Delsarte–Yudin bounds for 71 axes on ℝP² with the image-screened repulsion 1/r − 1/√(r² + 0.09)

N = 71 undirected axes in ℝ³ act as classical particles. Two at an angle θ have the distance r = sin θ. The energy E sums 1/r − 1/√(r² + 0.09) over all 2485 pairs, and E₀ is its minimum.

Bounds are rounded outwards (lower ones down, upper ones up). Gaps come from the printed bounds, and shares of the gap are rounded so that they add up.

Write 1/r − 1/√(r² + 0.09) as f(t), with t = cos²θ. The zonal polynomials of ℝP² are P₁ = (3t − 1)/2, P₂ = (35t² − 30t + 3)/8, P₃ = (231t³ − 315t² + 105t − 5)/16, P₄ = (6435t⁴ − 12012t³ + 6930t² − 1260t + 35)/128, P₅ = (46189t⁵ − 109395t⁴ + 90090t³ − 30030t² + 3465t − 63)/256, P₆ = (676039t⁶ − 1939938t⁵ + 2078505t⁴ − 1021020t³ + 225225t² − 18018t + 231)/1024, … By the addition theorem, each structure factor S_k = 1 + (2/71) Σ_pairs P_k(t) is a sum of squares. For h = Σ c_k P_k,
E = 2520.5 c₀ − 35.5 h(1) + Σ_pairs (f − h) + 35.5 Σ_(k≥1) c_k S_k,
so E₀ ≥ 2520.5 c₀ − 35.5 h(1) if h ≤ f and c₁, c₂, … ≥ 0.

Where should h touch f? The uniform moments are ⟨t^j⟩ = 1/3, 1/5, 1/7, 1/9, 1/11, 1/13, 1/15, 1/17, 1/19, … If S₁ to S_m vanished, a particle's 70 partners would have Σ t^j = 71⟨t^j⟩ − 1 = 68/3, 66/5, 64/7, 62/9, 60/11, 58/13, 56/15, 54/17, 52/19, … up to j = m. Rule m, the Gauss or Radau quadrature for these sums, puts w partners at each root t of a polynomial. As f's derivatives are nonnegative, its Hermite interpolant there is an h ≤ f. Each has c_k ≥ 0, and proves E₀ ≥ 35.5 Σ w f. The last column is the rule's own 1 + Σ w P_(m+1)(t), which no real configuration can make negative. The table skips some m, and its entries are calculated from the unrounded t and w.
m | polynomial | t (w) | f(t) | lower bound | S_(m+1)
1 | 105t − 34 | 0.324 (70) | 0.07365 | 183 | −26
2 | t(170t − 99) | 0 (31.08), 0.582 (38.92) | 0.04217, 0.1439 | 245 | −21
3 | 2275t² − 1890t + 183 | 0.112 (45.56), 0.719 (24.44) | 0.05000, 0.2445 | 293.0 | −18
4 | t(3843t² − 4130t + 855) | 0 (19.84), 0.280 (33.4), 0.795 (16.75) | 0.04217, 0.06739, 0.3669 | 327.8 | −15
5 | 6468t³ − 8505t² + 2730t − 125 | 0.055 (32.57), 0.421 (25.15), 0.840 (12.27) | 0.04572, 0.09149, 0.4988 | 351.9 | −13
7 | 276705t⁴ − 492492t³ + 270270t² − 46620t + 1225 | 0.032 (25.04), 0.261 (21.69), 0.602 (15.52), 0.885 (7.75) | 0.04418, 0.06500, 0.1537, 0.7370 | 376.86 | −9.2
8 | t(425425t⁴ − 849420t³ + 558558t² − 133980t + 8505) | 0 (11.29), 0.098 (21.38), 0.350 (17.93), 0.655 (12.71), 0.895 (6.69) | 0.04217, 0.04887, 0.07787, 0.1860, 0.8179 | 381.73 | −6.6
9 | 600457t⁵ − 1312740t⁴ + 990990t³ − 300300t² + 31185t − 504 | 0.020 (19.76), 0.167 (18.13), 0.415 (15.05), 0.685 (10.9), 0.899 (6.15) | 0.04339, 0.05480, 0.09024, 0.2107, 0.8618 | 383.67 | −2.6
10 | degree 6 | 0 (8.07), 0.052 (16.25), 0.206 (15.67), 0.439 (13.66), 0.694 (10.32), 0.900 (6.03) | 0.04217, 0.04554, 0.05871, 0.09576, 0.2183, 0.8713 | 384.01 | 5.7
At m = 11, the rule has a root outside (0, 1). Rule 10 has S₁₂ = 9.4, S₁₃ = −8.6, S₁₄ = 2.8, S₁₅ = −0.83, S₁₆ = 0.93.

For an explicit h of degree 5, round the nodes to 0.05, 0.05, 0.4, 0.4, 0.85, 0.85 (doubled where h is tangent). Calculated unrounded and shown to 4 decimals, f's divided differences are
order 0: 0.0454, 0.0454, 0.0871, 0.0871, 0.5407, 0.5407
order 1: 0.0686, 0.1193, 0.2035, 1.008, 4.354
order 2: 0.1448, 0.2406, 1.7879, 7.4356
order 3: 0.2736, 1.9341, 12.5504
order 4: 2.0756, 13.2704
order 5: 13.9935
h = 0.0454 + 0.0686(t − 0.05) + 0.1448(t − 0.05)² + 0.2736(t − 0.05)²(t − 0.4) + 2.0756(t − 0.05)²(t − 0.4)² + 13.9935(t − 0.05)²(t − 0.4)²(t − 0.85)
= 0.0381 + 0.248t − 2.6249t² + 12.504t³ − 22.4129t⁴ + 13.9935t⁵
= 0.1639 + 0.4568 P₁ + 0.4712 P₂ + 0.3628 P₃ + 0.2134 P₄ + 0.0776 P₅.
Here f − h = (t − 0.05)²(t − 0.4)²(t − 0.85)² f⁽⁶⁾(ξ)/720 ≥ 0, h(1) = 1.746 and E₀ ≥ 351.

Rule 10 violates S₁₃ ≥ 0. Linear programs go further, with h ≤ f proved in interval arithmetic.
degree | k > 10 held at S_k ≈ 0 | nearest shells t (w) with w ≥ 0.01, uncertified | lower bound | next S_k ≤ −0.002 (k ≤ 30) | seconds
13 | 13 | 0.447 (12.92), 0.695 (10.17), 0.9 (6.02) | 384.051 | S₁₄ = −7.3 | 0.04
14 | 13, 14 | 0.471 (10.19), 0.698 (9.86), 0.901 (5.99) | 384.104 | S₁₅ = −6.2 | 0.05
15 | 13, 14, 15 | 0.532 (5.27), 0.703 (9.22), 0.901 (5.96) | 384.161 | S₁₆ = −5.1 | 0.07
16 | 13, 14, 15, 16 | 0.597 (4.32), 0.712 (7.94), 0.901 (5.92) | 384.211 | S₁₇ = −3.8 | 0.06
30 | 13, 14, 15, 16, 17, 18, 21, 24, 25, 26, 27, 28 | 0.648 (6.06), 0.728 (5.18), 0.901 (5.88) | 384.254 | – | 0.1

The best of 1000 numerical descents has, numerically, the point group D2h and 22 kinds of site, with t from 0 to 0.917. Its verified energy gives 384.254 ≤ E₀ ≤ 385.036. Random positions average 724.3, so the correlation energy (the amount that the upper bound saves) is 339.3. Relative to the correlation energy, the gap is 60% at degree 1, 41% at 2, 27% at 3, 17% at 4, 9.8% at 5, 2.4% at 7, 0.97% at 8, 0.40% at 9, 0.30% at 10, 0.29% at 13, 0.27% at 14, 0.26% at 15, 0.24% at 16 and 0.23% at 30.

Of the remaining gap of 0.782, Σ (f − h) supplies 36.8% (all shares are uncertified, and from unrounded values). Here the trial's pairs are assigned to the relaxed optimum's nearest shell in t, for the first 7 of 12:
r | partners, relaxed | partners, trial | share of gap
0.314 | 5.88 | 6.17 | 36.0%
0.522 | 5.18 | 5.01 | 0.4%
0.593 | 6.06 | 6.08 | 0.3%
0.742 | 8.62 | 6.82 | 0.1%
0.781 | 2.20 | 4.76 | under 0.1%
0.814 | 4.79 | 4.17 | under 0.1%
0.895 | 7.45 | 6.87 | under 0.1%
The S_k supply 63.2%, with 15.3% from those that the next table leaves out. Forbidding P_k at degree 30 adds the last column to the relative gap. A 0 means zero within the solvers' tolerance.
k | c_k | relaxed S_k | trial S_k | share of gap | loss
1 | 0.610 | 0 | 1.3×10⁻⁶ | under 0.1% | 78%
2 | 0.694 | 0 | 0.00064 | 2.0% | 54%
8 | 0.0656 | 0 | 0.0099 | 3.0% | 1.8%
9 | 0.0258 | 0 | 0.18 | 21.6% | 0.63%
10 | 0.00640 | 0 | 0.64 | 18.7% | 0.042%
11 | 0 | 8.4 | 7.0 | 0% | 0
12 | 0 | 1.0 | 0.95 | 0% | 0
13 | 0.00172 | 0 | 0.34 | 2.6% | 0.038%

No slack term can exceed the gap, so a ground state has every r ≥ 0.16 (by interval bounds on the last f − h; the trial's least is 0.287) and S₁ ≤ 0.782/(35.5c₁) ≤ 0.037.